Ground-state conditions on ⟨X⟩ for the transverse-field Ising ferromagnet on the staggered dimer square lattice, J = (−0.8, −0.2, −1), h = 2

Spins 1/2 with Pauli matrices X, Y, Z sit on the infinite staggered dimer square lattice. Its 2D cell has two sites (A1, A2), and A2(−1,1) is A2 shifted by (−1,1) cells. Each cell's four bonds form three symmetry classes:
class 1, J₁ = −0.8: A1–A2 (making dimers)
class 2, J₂ = −0.2: A1–A2(−1,1) (making dimers)
class 3, J₃ = −1: A1–A2(−1,0), A1–A2(0,1) (making chains)
H = Σ J ZᵢZⱼ − h Σ Xᵢ counts each bond once, with h = 2. Bound x, the mean of ⟨X⟩ over the sites, from both sides, for every periodic state that has the least energy per site, e.

Bounds and ranges are rounded outwards (lower ends down, upper ends up). Widths and percentages come from the printed numbers.

Let z₁, z₂, z₃ be the means of ⟨ZZ⟩ over each class and x that of ⟨X⟩ over the sites. Then e = −0.4 z₁ − 0.1 z₂ − z₃ − 2x. A ground state is stationary, ⟨[H, O]⟩ = 0 for any local O. It is also stable, ⟨P†[H, P]⟩ ≥ 0, as no local operator P can lower its energy (Bratteli–Kishimoto–Robinson). Both conditions are linear in the state, so they survive averaging over symmetries.

Call A1 site 0 and its neighbours A2, A2(−1,1), A2(−1,0), A2(0,1) sites 1 to 4. Then
  [H, Z₀]/2i = 2Y₀
  [H, Y₀]/2i = −2Z₀ + 0.8 X₀Z₁ + 0.2 X₀Z₂ + X₀Z₃ + X₀Z₄
For P = aZ₀ + ibY₀, stability reads a²(2x) + 2ab(2) + b²(2x + 0.8 z₁ + 0.2 z₂ + 2z₃) ≥ 0 for all real a and b. So x > 0 and, since |⟨ZZ⟩| ≤ 1, the determinant gives 2x² + 3x ≥ 2. That alone proves x ≥ 0.500.
Stationarity of Y₀Z₁, with equivalent strings merged, is
  0.8 x + 2⟨Y₀Y₁⟩ − 2z₁ + 0.2 ⟨X₀Z₁Z₂⟩ + 2⟨X₀Z₁Z₃⟩ = 0.

Any state bounds e from above. These repeat a unit along the given cell vectors, perhaps with commuting or disjoint gates on top, so that interval arithmetic can evaluate them on the infinite lattice.
optimized unit | repeated by | e ≤
two unentangled spins | (1,0) (0,1) | −2.1666
two spins with 4 commuting gates exp(−iθSᶻSᶻ), one a bond, in local axes | (1,0) (0,1) | −2.1995
one 16-site cluster | (2,−2) (1,3) | −2.1935
one 16-site cluster joined by four 4-site gates | (2,−2) (1,3) | −2.2041

The matrix ⟨P†Q⟩ over any list of operators is positive semidefinite in every state. A ground state averaged over symmetries keeps its energy, so entries can be equated under translations and 4 point operations, and many vanish or coincide by spin symmetries and time reversal. Optimizing over the remaining entries, or moments, is a semidefinite program, whose dual certificate is verified in interval arithmetic. The list is centred on A1, with 1 included, and reach is the sum of an operator's sites' distances from the centre, in bonds. This positivity uses X, Y, Z to reach 2 (39); H's own bond strings to reach 5 (36); other Pauli strings on bonds to reach 1 (32); products of spins two steps apart to reach 2 (126). Stability uses X, Y, Z to reach 2 (39); bond strings to reach 1 (36). The equations come from those short products O of two listed operators whose commutator needs no new moment. Each row minimizes and maximizes x, and also e where no trial energy is assumed.
row | constraints | moments | equations | x | width, of the possible 2 | e | seconds for x
1 | positivity, and e at most the unentangled state's | 1187 | 0 | 0.543 to 0.954 | 21% | ≥ −2.2279 | 1
2 | positivity, and e at most the best trial state's | 1187 | 0 | 0.631 to 0.900 | 13% | ≥ −2.2279 | 1
3 | positivity and stationarity, with no trial state | 1187 | 29 | −0.921 to 0.921 | 92% | −2.2276 to 2.2276 | 1
4 | row 3, and stability for P on one site | 1187 | 29 | 0.653 to 0.921 | 13% | −2.2276 to −2.0126 | 2
5 | row 3, and stability for sums of one-site operators | 1236 | 45 | 0.678 to 0.912 | 12% | −2.2254 to −2.1125 | 2
6 | row 5, with bond strings in those sums | 1436 | 111 | 0.730 to 0.910 | 9.0% | −2.2250 to −2.1666 | 4
7 | row 6 without stationarity | 1436 | 0 | 0.725 to 0.916 | 9.6% | −2.2275 to −2.1623 | 3
8 | row 6, and e at most the best trial state's | 1436 | 111 | 0.730 to 0.856 | 6.3% | ≥ −2.2250 | 3
9 | row 8 with longer lists | 3350 | 289 | 0.738 to 0.836 | 4.9% | ≥ −2.2173 | 40

Row 9 takes X, Y, Z to reach 3 (75); three-spin products to reach 2 (162) for positivity and X, Y, Z to reach 3 (75) for stability. The trial energy alone (row 2) leaves a window of 0.269, stability and stationarity alone (row 6) leave 0.18, and together (row 8) they leave 0.126.

The rows' certificates aren't printed. Row 9 gives the best lower bound on e, and a trial state the best upper one. So −2.2173 ≤ e ≤ −2.2041, which is 0.0375 to 0.0507 below the unentangled state's −2.1666. Quantum Monte Carlo on 968 sites at temperature 1/10 gives an uncertified −2.2050 ± 0.0004, 93% of the way from the lower bound to the upper.
The result is 0.738 ≤ x ≤ 0.836, from row 9. The unentangled state has 0.667, which is ruled out, and the best trial state has 0.748. Row 8 also bounds other symmetry-averaged means:
mean | proved range
z₁ | 0.303 to 0.493
z₂ | 0.199 to 0.451
z₃ | 0.345 to 0.510
ZZ on A1–A1(1,0) (2 steps apart) | 0.207 to 0.449
ZZ on A1–A1(1,1) (2 steps apart) | 0.200 to 0.454
ZZ on A1–A2(1,0) (3 steps apart) | 0.096 to 0.452

At other fields, row 6 needs no trial state to give:
h | x | e | width of e's range, relative to its lower end
0.5 | 0.167 to 0.663 | −1.5419 to −0.7765 | 50%
1 | 0.341 to 0.771 | −1.6701 to −1.2509 | 25%
1.5 | 0.528 to 0.855 | −1.8941 to −1.7064 | 9.9%
2.5 | 0.895 to 0.942 | −2.6510 to −2.6362 | 0.56%
3 | 0.950 to 0.960 | −3.1188 to −3.1143 | 0.14%
4 | 0.976 to 0.978 | −4.0861 to −4.0851 | 0.024%